An exciton in a spherical nanocrystal

An electron (1) and a hole (2) have the mass ratio m₂/m₁ = 4. In excitonic units, without image forces, H = −0.4∇₁² − 0.1∇₂² − 1/r₁₂, in the continuum ball r < 1, with ψ = 0 at its wall. Enclose E, the lowest L = 0 level.

Bounds are rounded outwards (lower ones, floors and orbital energies down, and upper ones and Ritz values up). Gaps and differences come from the printed numbers.

With T₁ and T₂ the kinetic terms, 0.4T₁ + 0.02T₂ − 1/r₁₂ is hydrogen-like with 1/μ = 0.324, so it's at least −μ/2 ≥ −1.55. The rest, with 0.6T₁ and 0.98T₂, has independent particles. Their orbitals, bounded by local energies and named as in hydrogen, put floors under the first levels. The last column is an estimate from above, from the largest basis below.
level | orbitals | their energies | floor | Ritz value
1 | 1s 1s | 2.36, 0.96 | 1.77 | 2.97
2 | 1s 2s | 2.36, 3.86 | 4.67 | 6.01
3 | 2p 2p | 4.84, 1.97 | 5.26 | 8.13
4 | 2s 1s | 9.47, 0.96 | 8.88 | 10.92
5 | 2p 3p | 4.84, 5.84 | 9.13 | 12.17
Given a floor ρ under level 2, Temple's inequality is E ≥ ⟨H⟩ − variance/(ρ − ⟨H⟩) for ⟨H⟩ < ρ. Lehmann's method optimizes it, and can use any later floor that exceeds the previous level's Ritz value, as at levels 2 and 4.

Let x₁, x₂ and x₁₂ be the distances in units of the radius. Trial functions are (1 − x₁)(1 − x₂) times a polynomial Q in them.
Q = 1 has, in the unit ball, ⟨−½∇₁²⟩ = 5, ⟨−½∇₂²⟩ = 5 and ⟨1/x₁₂⟩ = 25/14. In H these count 0.8, 0.2 and −1 times. So ⟨H⟩ ≈ 4.000 + 1.000 − 1.786, and E ≤ 3.22. With variance 5.147, Temple subtracts 5.147/1.456: E ≥ −0.33, which is weaker than level 1's floor.
Q = 3 + x₁ − 2x₁₂ has ⟨−½∇₁²⟩ = 3051/586, ⟨−½∇₂²⟩ = 1581/293 and ⟨1/x₁₂⟩ = 7130/3223. So ⟨H⟩ ≈ 4.165 + 1.079 − 2.212, and E ≤ 3.04. With variance 1.695, Temple subtracts 1.695/1.638: E ≥ 1.99.
Q = −13 − 14x₁ − 8x₂ + 15x₁₂ + 7x₁² + 5x₁x₂ + 11x₂² + 3x₁x₁₂ − 5x₂x₁₂ − 5x₁₂² has ⟨−½∇₁²⟩ ≈ 5.09879, ⟨−½∇₂²⟩ ≈ 5.27161 and ⟨1/x₁₂⟩ ≈ 2.16224. So ⟨H⟩ ≈ 4.079 + 1.054 − 2.162, and E ≤ 2.98. With variance 0.1619, Temple subtracts 0.1619/1.699: E ≥ 2.87.

All Q up to a given degree, with gaps relative to ⟨1/r₁₂⟩ ≈ 2.18:
degree | functions | level whose floor is used | Lehmann lower | Ritz upper | relative gap | seconds, given the integrals
0 | 1 | 2 | −0.4 | 3.22 | 1.7 | 0.007
1 | 4 | 2 | 2.11 | 3.020 | 0.42 | 0.01
2 | 10 | 2 | 2.911 | 2.9704 | 0.027 | 0.01
3 | 20 | 4 | 2.9645 | 2.96720 | 0.0012 | 0.01
4 | 35 | 4 | 2.96663 | 2.966935 | 1.4e-4 | 0.01
5 | 56 | 4 | 2.966856 | 2.9669146 | 2.7e-5 | 0.01
7 | 120 | 4 | 2.9669048 | 2.9669120 | 3.3e-6 | 0.02
9 | 220 | 4 | 2.9669105 | 2.9669119 | 6.4e-7 | 0.06
The first of these printed bounds to beat the floor 1.77 is at degree 1.

At degree 5, keeping only some powers of x₁₂, with the best Ritz value standing for E:
powers | functions | Lehmann | Ritz | E − Lehmann | Ritz − E
0 only | 21 | 2.10 | 3.10 | 0.87 | 0.13
0, 2, 4 | 34 | 2.55 | 2.990 | 0.42 | 0.023
0, 1 | 36 | 2.897 | 2.9753 | 0.070 | 0.0084

The best function's kinetic energies are 4.082 and 1.061 (uncertified). First-order theory gives π²/2 − 1.78607 ≈ 3.149, which misses a correlation energy of 0.18. As the radius varies:
radius | lower | upper
0.6 | 10.5594 | 10.5595
0.8 | 5.3014 | 5.3015
1 | 2.9669 | 2.9670
1.2 | 1.7514 | 1.7515